A massless particle in a sum of two powers in two dimensions: local-energy bounds for a nonlocal operator

In the continuum in two dimensions (ħ = c = 1), H = |p| + V(r), where |p| = √(−∇²) and V = r² + 4√r. Bound the lowest level E for m = 0, |m| = 1 and |m| = 3. Gaps are relative to the kinetic energy.

Bounds are rounded outwards (lower ones down, upper ones up). Gaps come from the printed numbers.

Dividing out r^|m| turns each sector into the radial problem in D = 2 + 2|m| dimensions. The kernel of |p| is negative off the diagonal, so Barta's inequality survives: E ≥ inf L, with L = V + (|p|ψ)/ψ, for any positive ψ. Take ψ = z^h Q(z), with z = a²/(a² + r²), h = (D + 1)/2 and a polynomial Q. Since z^h is the Poisson kernel, |p| acts on it by a derivative in a, and further derivatives give |p|z^(h+j) = z^h Tⱼ(z)/a, with T₀ = 2hz − 1 and Tⱼ₊₁ = Tⱼ + [Tⱼ/2 − (1 − z)(hTⱼ + zTⱼ′)]/(h + j). For each number of terms, a is chosen anew and linear programs choose Q, which is rounded to integers, and interval arithmetic proves each infimum. The tables show L at a few radii, the Ritz upper bound from the same functions, and the gap between the two bounds.

For m = 0, D = 2, and the recursion starts with T₀ = −1 + 3z, T₁ = −1/3 − 2z + 5z², T₂ = −1/5 − 3z/5 − 3z² + 7z³ and T₃ = −1/7 − 12z/35 − 6z²/7 − 4z³ + 9z⁴.
- a = 0.5 and Q = 1 give L = V + (−2 + 6z) ≥ 3.86, tightest at r ≈ 0.71. This ψ has ⟨|p|⟩ = 2 and ⟨V⟩ ≈ 2.6062.
- a = 0.4 and Q = 32 − 42z + 21z² give L = V + (−111 + 837z − 1365z² + 735z³)/(2Q) ≥ 4.34, tightest at r ≈ 0.71.
- a = 0.5 and Q = 3 + 149z − 532z² + 864z³ − 688z⁴ + 218z⁵ give L ≥ 4.443, tightest at r ≈ 0.22 and 0.46.
- With two or four terms the search removed under 15% of the error, so no bound is listed.
terms | L(0.08) | L(0.25) | L(0.5) | L(1) | L(2.5) | lower | upper | gap | lower bound's time
1 | 4.99 | 4.86 | 4.08 | 4.20 | 10.81 | 3.86 | 4.607 | 42% | 6 ms
3 | 5.00 | 4.37 | 4.45 | 4.63 | 11.11 | 4.34 | 4.582 | 14% | 0.2 s
6 | 5.014 | 4.458 | 4.450 | 4.458 | 8.539 | 4.443 | 4.5285 | 4.8% | 0.4 s
With up to eight terms Ritz reaches 4.5284, which leaves a gap of 4.8% of the kinetic energy, itself about 1.77.

For |m| = 1, D = 4, and the recursion starts with T₀ = −1 + 5z, T₁ = −1/5 − 2z + 7z², T₂ = −3/35 − 3z/7 − 3z² + 9z³ and T₃ = −1/21 − 4z/21 − 2z²/3 − 4z³ + 11z⁴.
- a = 0.6 and Q = 1 give L = V + (−5 + 25z)/3 ≥ 5.5, tightest at r ≈ 0.90. This ψ has ⟨|p|⟩ = 10/3 and ⟨V⟩ ≈ 3.1831.
- a = 0.6 and Q = 5 − 2z give L = V + (−23 + 145z − 70z²)/(3Q) ≥ 5.74, tightest at r ≈ 0 and 0.90.
- a = 0.6 and Q = 32 − 49z + 25z² give L = V + (−852 + 8655z − 14630z² + 7875z³)/(21Q) ≥ 6.19, tightest at r ≈ 0.40 and 0.81.
- a = 0.6 and Q = 31 + 369z − 1588z² + 2654z³ − 2077z⁴ + 633z⁵ give L ≥ 6.269, tightest at r ≈ 0, 0.52 and 0.97.
- With four terms the search removed under 15% of the error, so no bound is listed.
terms | L(0.12) | L(0.4) | L(0.8) | L(1.5) | L(4) | lower | upper | gap | lower bound's time
1 | 7.75 | 6.79 | 5.55 | 6.63 | 22.52 | 5.5 | 6.517 | 39% | 7 ms
2 | 7.00 | 6.73 | 5.79 | 6.84 | 22.67 | 5.74 | 6.369 | 24% | 0.1 s
3 | 7.02 | 6.20 | 6.21 | 7.30 | 22.97 | 6.19 | 6.369 | 6.8% | 0.2 s
6 | 6.675 | 6.309 | 6.296 | 6.881 | 21.93 | 6.269 | 6.3225 | 2.0% | 0.5 s
With up to eight terms Ritz reaches 6.3223, which leaves a gap of 2.0% of the kinetic energy, itself about 2.62.

For |m| = 3, D = 8, and the recursion starts with T₀ = −1 + 9z, T₁ = −1/9 − 2z + 11z², T₂ = −1/33 − 3z/11 − 3z² + 13z³ and T₃ = −5/429 − 12z/143 − 6z²/13 − 4z³ + 15z⁴.
- a = 0.8 and Q = 1 give L = V + (−5 + 45z)/4 ≥ 8.02, tightest at r ≈ 1.2. This ψ has ⟨|p|⟩ = 5 and ⟨V⟩ ≈ 4.0542.
- a = 1 and Q = 1 + z give L = V + (−10 + 63z + 99z²)/(9Q) ≥ 8.36, tightest at r ≈ 1.1.
- a = 0.8 and Q = 11 − 23z + 14z² give L = V + (−4390 + 69885z − 146025z² + 90090z³)/(396Q) ≥ 8.63, tightest at r ≈ 1.1.
- a = 1 and Q = 1 + 15815z − 28819z² + 14888z³ give L = V + (−1362211 − 32188662z + 326319642z² − 558814113z³ + 287412840z⁴)/(1287Q) ≥ 8.695, tightest at r ≈ 0.59 and 1.1.
- a = 1.2 and Q = 1 − 17z + 179z² − 161z³ − 110z⁴ + 138z⁵ give L ≥ 8.712, tightest at r ≈ 0, 0.73 and 1.2.
terms | L(0.2) | L(0.6) | L(1.2) | L(2.5) | L(6) | lower | upper | gap | lower bound's time
1 | 11.17 | 9.41 | 8.03 | 12.37 | 44.74 | 8.02 | 9.055 | 27% | 5 ms
2 | 9.88 | 9.21 | 8.38 | 12.63 | 44.91 | 8.36 | 8.817 | 12% | 0.1 s
3 | 12.11 | 8.65 | 8.67 | 12.83 | 45.03 | 8.63 | 8.793 | 4.2% | 0.2 s
4 | 9.730 | 8.695 | 8.705 | 12.131 | 41.98 | 8.695 | 8.7572 | 1.6% | 0.3 s
6 | 9.872 | 8.767 | 8.715 | 10.746 | 41.80 | 8.712 | 8.7558 | 1.1% | 0.4 s
With up to eight terms Ritz reaches 8.7558, which leaves a gap of 1.1% of the kinetic energy, itself about 3.90.

The step from m = 0 to |m| = 1 is between 1.74 and 1.88.